A donor off centre in a square quantum well

An electron between hard walls at z = 0 and 1.5 has H = ½p² − 1/r, with r measured from z = 0.5625 on the axis, in effective atomic units. In the continuum, enclose E, the second level with L_z = 0, measured from (2/9)π².

Bounds are rounded outwards (lower ones down, upper ones up), with the costs Δ rounded down, and θ and the lowest K up. Percentages come from the printed bounds, and the one after “at most” is rounded up.

With ρ the distance in the plane, 1/r ≤ 1/ρ gives the two-dimensional level n = 3/2, E ≥ −2/9.

Subband n is sin(nπz/1.5). The next six subbands, 2, 3, 4, 5, 6 and 7, cost 3, 8, 15, 24, 35 and 48 times (2/9)π² more than the lowest, or at least Δ = 6.57, 17.5, 32.8, 52.6, 76.7 and 105. Hydrogen's ground state gives ⟨1/r⟩ ≤ √(2⟨K⟩) for the whole kinetic energy K. The ratio of that bound to K's excess over the threshold falls as K grows. So in the higher subbands it is greatest at their lowest K, about 8.78, where it's √17.56/6.57 ≤ θ = 0.64. So 0.36Δ is left after the attraction. Let V(ρ) be the elements of 1/r from the lowest subband, with V₁ the diagonal one. Keeping that subband alone, the planar well of depth V₁ bounds E from above. Completing a square with each higher subband's remaining cost gives the deeper well W = V₁ + ΣV²/(0.36Δ), which bounds it from below. The table shows three of the V. Its W sums five, unrounded, and charges the rest of the variance to the sixth Δ.
ρ | 1/ρ | V₁ | V to 2 | V to 3 | V to 4 | variance of 1/r | W | 0.97/ρ + 0.009
0.06 | 16.7 | 5.81 | 2.5 | −1.5 | −2.4 | 19 | 9.43 | 16.2
0.1 | 10.0 | 4.70 | 1.7 | −1.1 | −1.4 | 7.0 | 6.33 | 9.71
0.2 | 5.00 | 3.28 | 0.85 | −0.57 | −0.50 | 1.3 | 3.66 | 4.86
0.3 | 3.33 | 2.53 | 0.48 | −0.34 | −0.21 | 0.40 | 2.65 | 3.24
0.6 | 1.67 | 1.50 | 0.13 | −0.10 | −0.023 | 0.029 | 1.50 | 1.63
1 | 1.00 | 0.954 | 0.039 | −0.032 | −0.0017 | 0.0026 | 0.955 | 0.979
2 | 0.500 | 0.494 | 0.0059 | −0.0049 | 2.6e-4 | 6.0e-5 | 0.494 | 0.494
4 | 0.250 | 0.249 | 7.8e-4 | −6.5e-4 | 5.5e-5 | 1.0e-6 | 0.249 | 0.252
6 | 0.167 | 0.166 | 2.3e-4 | −2.0e-4 | 1.8e-5 | 9.4e-8 | 0.166 | 0.171
10 | 0.100 | 0.0999 | 5.1e-5 | −4.3e-5 | 4.0e-6 | 4.5e-9 | 0.0999 | 0.106
The last column is proved to exceed W, so E ≥ −0.009 − 0.97²/(2·1.5²) ≥ −0.219. The mean squared separation along z is 2.25·(19/192 − 0.5/π²) ≈ 0.10867, so far out V₁ ≈ 1/ρ − 0.0543/ρ³.

Fine staircases put V₁'s level between −0.1707 and −0.1700, so E ≤ −0.1700. All the V² add up to the variance of 1/r in the lowest subband, so W's sum can stop after a few terms, with the remainder charged to the next Δ:
terms | next Δ | lower | gap/binding | seconds
0 | 6.57 | −0.2024 | 19% | 0.6
1 | 17.5 | −0.1862 | 9.5% | 0.7
2 | 32.8 | −0.1831 | 7.7% | 0.8
3 | 52.6 | −0.1823 | 7.2% | 0.7
5 | 105 | −0.1817 | 6.9% | 0.7
So one subband misses at most 6.9% of the binding energy, which is taken at the upper bound. The staircases' own error is 6.0% of the last gap.

The one-subband state has ⟨ρ⟩ ≈ 4.51 and ⟨V₁⟩ ≈ 0.314, and ⟨V²⟩/Δ is 0.017/6.57 ≈ 0.0026 for 2, 0.0069/17.5 ≈ 3.9e-4 for 3, 0.012/32.8 ≈ 3.7e-4 for 4, 7.6e-4/52.6 ≈ 1.4e-5 for 5 and 0.0029/76.7 ≈ 3.8e-5 for 6 (uncertified).

Scaling the whole geometry, with each E measured from its own subband:
width | θ | lower | upper | gap/binding
0.45 | 0.2 | −0.197313 | −0.196430 | 0.45%
0.9 | 0.39 | −0.18575 | −0.18267 | 1.7%
1.2 | 0.52 | −0.18189 | −0.17584 | 3.4%
1.5 | 0.64 | −0.1817 | −0.1700 | 6.9%
1.8 | over 0.75 | not tried | – | –